Onsager's lower bound for W⁴⁶⁺

W⁴⁶⁺ (nickel-like tungsten) has 28 electrons and a fixed nucleus, with H = Σᵢ(−½∇ᵢ² − 74/rᵢ) + W (continuum, nonrelativistic, atomic units), where W sums 1/rᵢⱼ over 378 pairs. Bound its lowest energy E by replacing W with a one-electron potential.

Bounds are rounded outwards (lower ones down, upper ones up). Gaps and percentages come from the printed numbers.

The Hartree–Fock determinant [Ar] 3d¹⁰ ¹S gives E ≤ −13825. Its repulsion, 2391, is a spherical Hartree energy of 2611 less X = 220 for exchange and self-interaction. Dropping W leaves hydrogenic shells with 2, 8 and 18 electrons, so E ≥ −74²(2/2 + 8/8 + 18/18) = −16428.

Smear each electron into a unit cloud ∝ exp(−|x − xᵢ|²/s²). By Newton's theorem two clouds repel by at most 1/rᵢⱼ, and the 28 clouds minus any screening charge σ have positive Coulomb energy, a square that we drop. If σ is a sum of Gaussians with charges q and radii a,

W ≥ Σᵢu(rᵢ) − D,  u(r) = Σq erf(r/√(a² + s²))/r − 1/(√(2π)s),  D = ΣΣqq′/√(π(a² + a′²)).

The electrons are now independent, so E is at least the sum of the 28 lowest levels of −½∇² − 74/r + u, less D. One Gaussian, with q = 26.5, a = 0.12 and s = 0.04, makes u = 26.5 erf(r/√0.016)/r − 1/(0.04√(2π)) and D = 26.5²/(0.12√(2π)) ≤ 2334.65. Sturm counts bound the levels from below, per electron: 1s² −2514.22, 2s² −489.80, 2p⁶ −481.66, 3s² −177.89, 3p⁶ −171.16, 3d¹⁰ −155.33, so E ≥ −11834.04 − 2334.65 ≥ −14169.

Mean radii run from 0.020 to 0.21, so let each electron take, at each r, the allowed s that makes u largest. Each row refits the parameters (the first four rows start from the later ones), and its gap is measured from −13825.

Gaussians in σ | total charge | allowed widths | E ≥ | gap | gap/X | seconds
1 | 26.5 | 0.04 | −14169 | 344 | 1.56 | 0.6
3 | 27.9 | 0.037 | −14129 | 304 | 1.38 | 0.5
3 | 27.88 | 0.024, 0.059 | −14062 | 237 | 1.08 | 0.5
3 | 28.2 | 0.019, 0.035, 0.067 | −14046 | 221 | 1.00 | 0.6
1 | 25.6 | all | −14111 | 286 | 1.30 | 0.4
2 | 27.3 | all | −14033 | 208 | 0.945 | 0.5
3 | 27.8 | all | −14029 | 204 | 0.927 | 1

Of the first row's gap, more Gaussians alone remove 12%, free widths alone 17%, and both 41%.

With the single width 0.037, (q, a) = (1.5, 0.039), (5.7, 0.063), (20.7, 0.16) gives D ≤ 2414.36 and, per electron, the lower bounds 1s² −2492.56, 2s² −485.09, 2p⁶ −473.75, 3s² −175.85, 3p⁶ −169.23, 3d¹⁰ −154.89, so E ≥ −11713.78 − 2414.36 ≥ −14129.

The last row's (q, a) = (2, 0.021), (6.9, 0.064), (18.9, 0.17) gives D ≤ 2501.32 (the unrounded sum of self-energies near 76.0, 297, 838 and cross terms near 231, 249, 810). At a few radii, with one term for each Gaussian and the smeared electron's self-energy last, adding the terms as rounded:

r | best s | u(r) | screened charge 74 − ru
0.01 | 0.014 | 85 + 118 + 125 − 28 = 300 | 71.0
0.02 | 0.016 | 72 + 115 + 124 − 25 = 286 | 68.3
0.05 | 0.025 | 38.8 + 96.1 + 120.7 − 16.0 = 239.6 | 62.0
0.1 | 0.040 | 20.0 + 64.8 + 110.0 − 10.0 = 184.8 | 55.5
0.2 | 0.070 | 10.0 + 34.4 + 82.8 − 5.7 = 121.5 | 49.7
0.5 | 0.21 | 4.00 + 13.78 + 37.46 − 1.90 = 53.34 | 47.3

Its lowest levels, beside those of the bare nucleus:

subshell | electrons | −74²/2n² | level ≥ | running sum
1s | 2 | −2738 | −2454.03 | −4908.06
2s | 2 | −685 | −479.34 | −5866.74
2p | 6 | −685 | −464.96 | −8656.50
3s | 2 | −304 | −172.31 | −9001.12
3p | 6 | −304 | −165.65 | −9995.02
3d | 10 | −304 | −153.17 | −11526.72

So E ≥ −11526.72 − 2501.32 ≥ −14029, and the gap of 204 is 1.5% of the upper bound's size and 8.5% of the repulsion. Deleting each Gaussian in turn, without refitting, costs 69, 322 and 864.

Evaluating each step in the determinant splits the gap (uncertified):

source | first row | last row
smearing | 169.3 | 90.4
square: clouds about their mean | 131.9 | 110.2
square: that mean minus σ | 36.0 | 0.4
the rest: orbital relaxation, mesh and rounding | 6.8 | 3.0

The hole energy, u minus the potential of σ, stands in for exchange. Per electron:

orbital | ⟨r⟩ | s there | exchange | hole energy | ratio
1s | 0.020 | 0.016 | −25.8 | −39.3 | 1.5
2s | 0.086 | 0.036 | −10.4 | −18.2 | 1.8
2p | 0.073 | 0.032 | −10.4 | −20.3 | 2.0
3s | 0.21 | 0.073 | −4.96 | −9.07 | 1.8
3p | 0.20 | 0.070 | −4.82 | −9.60 | 2.0
3d | 0.18 | 0.064 | −4.68 | −10.2 | 2.2

Summed over the determinant's electrons, hole energies overshoot exchange by 27, 75 and 92 in shells n = 1, 2 and 3. The gap is 1.4 times the 3d orbital's binding energy, 150.